A massless particle in a potential that changes its power: local-energy bounds for a nonlocal operator

In the continuum in three dimensions (ħ = c = 1), H = |p| + V(r), where |p| = √(−∇²) and V = 30r√(1 + r²). Bound the lowest level E for ℓ = 0, ℓ = 1 and ℓ = 3. Gaps are relative to the kinetic energy.

Bounds are rounded outwards (lower ones down, upper ones up). Gaps come from the printed numbers.

Dividing out r^ℓ turns each sector into the radial problem in D = 3 + 2ℓ dimensions. The kernel of |p| is negative off the diagonal, so Barta's inequality survives: E ≥ inf L, with L = V + (|p|ψ)/ψ, for any positive ψ. Take ψ = z^h Q(z), with z = a²/(a² + r²), h = (D + 1)/2 and a polynomial Q. Since z^h is the Poisson kernel, |p| acts on it by a derivative in a, and further derivatives give |p|z^(h+j) = z^h Tⱼ(z)/a, with T₀ = 2hz − 1 and Tⱼ₊₁ = Tⱼ + [Tⱼ/2 − (1 − z)(hTⱼ + zTⱼ′)]/(h + j). For each number of terms, a is chosen anew and linear programs choose Q, which is rounded to integers, and interval arithmetic proves each infimum. The tables show L at a few radii, the Ritz upper bound from the same functions, and the gap between the two bounds.

For ℓ = 0, D = 3, and the recursion starts with T₀ = −1 + 4z, T₁ = −1/4 − 2z + 6z², T₂ = −1/8 − z/2 − 3z² + 8z³ and T₃ = −5/64 − z/4 − 3z²/4 − 4z³ + 10z⁴.
- a = 0.25 and Q = 1 give L = V + (−4 + 16z) ≥ 11.72, tightest at r ≈ 0.24. This ψ has ⟨|p|⟩ = 6 and ⟨V⟩ ≈ 6.7242.
- a = 0.2 and Q = 6 − 7z + 3z² give L = V + (−185 + 1460z − 2040z² + 960z³)/(8Q) ≥ 12.06, tightest at r ≈ 0.13.
- a = 0.25 and Q = 1 + 25z − 37z² + 17z³ give L = V + (−253 − 2032z + 15888z² − 23296z³ + 10880z⁴)/(16Q) ≥ 12.27, tightest at r ≈ 0.12 and 0.30.
- a = 0.2 and Q = 4 + 282z − 960z² + 1431z³ − 1037z⁴ + 298z⁵ give L ≥ 12.335, tightest at r ≈ 0.16 and 0.32.
- With two terms the search removed under 15% of the error, so no bound is listed.
terms | L(0.04) | L(0.1) | L(0.2) | L(0.5) | L(1) | lower | upper | gap | lower bound's time
1 | 12.80 | 12.81 | 11.87 | 15.97 | 39.37 | 11.72 | 12.725 | 16% | 7 ms
3 | 12.59 | 12.12 | 12.08 | 16.28 | 39.55 | 12.06 | 12.575 | 8.0% | 0.2 s
4 | 12.84 | 12.34 | 12.40 | 14.18 | 33.84 | 12.27 | 12.440 | 2.7% | 0.2 s
6 | 12.681 | 12.412 | 12.387 | 13.800 | 31.98 | 12.335 | 12.439 | 1.6% | 0.3 s
With up to eight terms Ritz reaches 12.439, which leaves a gap of 1.6% of the kinetic energy, itself about 6.41.

For ℓ = 1, D = 5, and the recursion starts with T₀ = −1 + 6z, T₁ = −1/6 − 2z + 8z², T₂ = −1/16 − 3z/8 − 3z² + 10z³ and T₃ = −1/32 − 3z/20 − 3z²/5 − 4z³ + 12z⁴.
- a = 0.3 and Q = 1 give L = V + (−10 + 60z)/3 ≥ 16.06, tightest at r ≈ 0.30. This ψ has ⟨|p|⟩ = 25/3 and ⟨V⟩ ≈ 8.6636.
- a = 0.25 and Q = 17 − 23z + 10z² give L = V + (−331 + 3462z − 5136z² + 2400z³)/(6Q) ≥ 16.39, tightest at r ≈ 0.27.
- a = 0.3 and Q = 1 + 12167z − 18395z² + 8379z³ give L = V + (−547675 − 8969628z + 70796928z² − 104383680z³ + 48263040z⁴)/(144Q) ≥ 16.6, tightest at r ≈ 0.15 and 0.32.
- a = 0.4 and Q = 1 − 10z + 161z² + 533z³ − 1176z⁴ + 626z⁵ give L ≥ 16.653, tightest at r ≈ 0 and 0.22.
- With two terms the search removed under 15% of the error, so no bound is listed.
terms | L(0.05) | L(0.15) | L(0.3) | L(0.6) | L(1.5) | lower | upper | gap | lower bound's time
1 | 17.63 | 17.22 | 16.06 | 21.66 | 78.56 | 16.06 | 16.997 | 11% | 6 ms
3 | 16.95 | 16.44 | 16.43 | 21.91 | 78.67 | 16.39 | 16.864 | 5.4% | 0.2 s
4 | 17.23 | 16.61 | 16.62 | 19.94 | 68.66 | 16.6 | 16.756 | 1.8% | 0.2 s
6 | 17.472 | 16.859 | 16.701 | 17.472 | 42.80 | 16.653 | 16.7515 | 1.1% | 0.3 s
With up to eight terms Ritz reaches 16.7514, which leaves a gap of 1.1% of the kinetic energy, itself about 8.72.

For ℓ = 3, D = 9, and the recursion starts with T₀ = −1 + 10z, T₁ = −1/10 − 2z + 12z², T₂ = −1/40 − z/4 − 3z² + 14z³ and T₃ = −1/112 − z/14 − 3z²/7 − 4z³ + 16z⁴.
- a = 0.4 and Q = 1 give L = V + (−5 + 50z)/2 ≥ 22.5, tightest at r = 0. This ψ has ⟨|p|⟩ = 45/4 and ⟨V⟩ ≈ 12.4141.
- a = 0.4 and Q = 4 + z give L = V + (−41 + 380z + 120z²)/(4Q) ≥ 22.76, tightest at r ≈ 0.36.
- a = 0.3 and Q = 7 − 14z + 8z² give L = V + (−58 + 960z − 1920z² + 1120z³)/(3Q) ≥ 22.99, tightest at r ≈ 0.22 and 0.36.
- a = 0.5 and Q = 1 + 3627z − 34874z² + 123898z³ − 148764z⁴ + 62117z⁵ give L ≥ 23.264, tightest at r ≈ 0, 0.30 and 0.51.
- With four terms the search removed under 15% of the error, so no bound is listed.
terms | L(0.06) | L(0.2) | L(0.4) | L(0.8) | L(2) | lower | upper | gap | lower bound's time
1 | 23.75 | 23.62 | 22.92 | 33.23 | 132.6 | 22.5 | 23.665 | 9.5% | 6 ms
2 | 24.17 | 23.82 | 22.87 | 33.10 | 132.5 | 22.76 | 23.444 | 5.6% | 0.1 s
3 | 32.32 | 23.05 | 23.05 | 32.79 | 132.3 | 22.99 | 23.425 | 3.5% | 0.2 s
6 | 24.32 | 23.535 | 23.286 | 24.85 | 131.7 | 23.264 | 23.3153 | 0.42% | 0.4 s
With up to eight terms Ritz reaches 23.3153, which leaves a gap of 0.42% of the kinetic energy, itself about 12.3.

The step from ℓ = 0 to ℓ = 1 is between 4.21 and 4.42.